Nucleation of superconductivity in a film in a stepped magnetic field

The linearized Ginzburg–Landau operator H = −∂²/∂x² + (−i∂/∂y − A(x))² + V(x) acts in the continuum strip, with ∂ψ/∂x = 0 at x = 0 and ∂ψ/∂x = 0 at x = 3. The field B = A′ is 0.5 for 0 < x < 1, 0 for 1 < x < 1.5 and 2 for 1.5 < x < 3, and A(0) = 0. V is 0.5 for 0 < x < 1, and otherwise 0. Enclose E, the bottom of the spectrum.

Bounds are rounded outwards (lower ones down, upper ones up), and the least values of G and the parabolas' minima are rounded down. Gaps come from the printed numbers.

Here A = ½x, 0.5 and 2x − 2.5 in turn. For ψ = e^(iky)f(x), the potential for f is (A − k)² + V, with lowest level E(k).

From above, take f = 15 − 2x − x² on 0 < x < 3.
x | ∫f² | ∫f′² | ∫Af² | ∫A²f²
0 to 1 | 2813/15 | 28/3 | 2609/60 | 5839/420
1 to 1.5 | 28703/480 | 61/6 | 28703/960 | 28703/1920
1.5 to 3 | 8523/160 | 129/2 | 11079/160 | 489339/4480
The best k is ⟨A⟩ ≈ 0.47447, with energy 0.2794 + 0.4593 − 0.2251 + 0.3119 (the last from V), so E ≤ 0.826.

At k = 0.5, for any continuous F, expanding ∫(f′ + Ff)² ≥ 0 bounds E(k) by the least of G = F′ − F² + (A − 0.5)² + V.
x | F | G | least
0 to 0.25 | 0 | 0.75 − 0.5x + 0.25x² | 0.640
0.25 to 0.5 | −0.02 + 0.08x | 0.8296 − 0.4968x + 0.2436x² | 0.642
0.5 to 0.75 | −0.06 + 0.16x | 0.9064 − 0.4808x + 0.2244x² | 0.672
0.75 to 1 | −0.06 + 0.16x | 0.9064 − 0.4808x + 0.2244x² | 0.650
1 to 1.25 | −0.62 + 0.72x | 0.3356 + 0.8928x − 0.5184x² | 0.641
1.25 to 1.5 | −0.87 + 0.92x | 0.1631 + 1.6008x − 0.8464x² | 0.659
1.5 to 1.75 | −0.99 + x | 9.0199 − 10.02x + 3x² | 0.653
1.75 to 2 | −0.99 + x | 9.0199 − 10.02x + 3x² | 0.672
2 to 2.25 | −0.35 + 0.68x | 9.5575 − 11.524x + 3.5376x² | 0.659
2.25 to 2.5 | 1.63 − 0.2x | 6.1431 − 11.348x + 3.96x² | 0.657
2.5 to 2.75 | 6.33 − 2.08x | −33.1489 + 14.3328x − 0.3264x² | 0.643
2.75 to 3 | 14.91 − 5.2x | −218.5081 + 143.064x − 23.04x² | 0.677
The boundary terms have the right sign, as F(0) = 0 ≥ 0 and F(3) = −0.69 ≤ 0, so E(0.5) ≥ 0.640, against an uncertified estimate of 0.746.

A ranges from 0 to 3.5, and beyond those k the potential only rises. In between, E(k) − k² is a minimum of functions linear in k, so it's concave and lies above its chords. Fine step potentials bound E(k) at each node:
k | E(k) ≥ | parabola below E back to the last node (rounded) | its minimum
0 | 0.913 | – | –
0.4 | 0.747 | k² − 0.8150k + 0.9130 | 0.747 at 0.4
0.49 | 0.745 | k² − 0.9122k + 0.9519 | 0.743 at 0.456
0.7 | 0.785 | k² − 0.9995k + 0.9947 | 0.744 at 0.50
0.9 | 0.871 | k² − 1.1700k + 1.1140 | 0.785 at 0.7
1.6 | 1.184 | k² − 2.0529k + 1.9086 | 0.855 at 1.03
2.3 | 1.130 | k² − 3.9771k + 4.9874 | 1.033 at 1.99
3.5 | 1.993 | k² − 5.0808k + 7.5259 | 1.072 at 2.54
The weakest stretch, 0.4 to 0.49, gives E ≥ 0.743.

Finite elements at k = 0.459 give E ≤ 0.745024. Adding nodes where the bound is weakest, with each E(k) bounded to five places:
nodes | weakest k | lower | gap/max abs(B) | seconds
2 | 1.60 | −1.7 | 1.2 | 0.08
4 | 2.34 | 0.64 | 0.053 | 0.1
7 | 0.49 | 0.7400 | 0.0025 | 0.2
10 | 0.46 | 0.744969 | 2.8e-5 | 0.3
With 10 nodes, the parabolas stay above the unrounded upper bound outside [0.45, 0.49], so any minimizing k lies there.

At k = 0.459, ⟨x⟩ ≈ 0.88, ⟨(A − k)²⟩ ≈ 0.185 and E″ ≈ 1.5, and the regions hold 0.6051, 0.2320 and 0.1629 of the state (uncertified).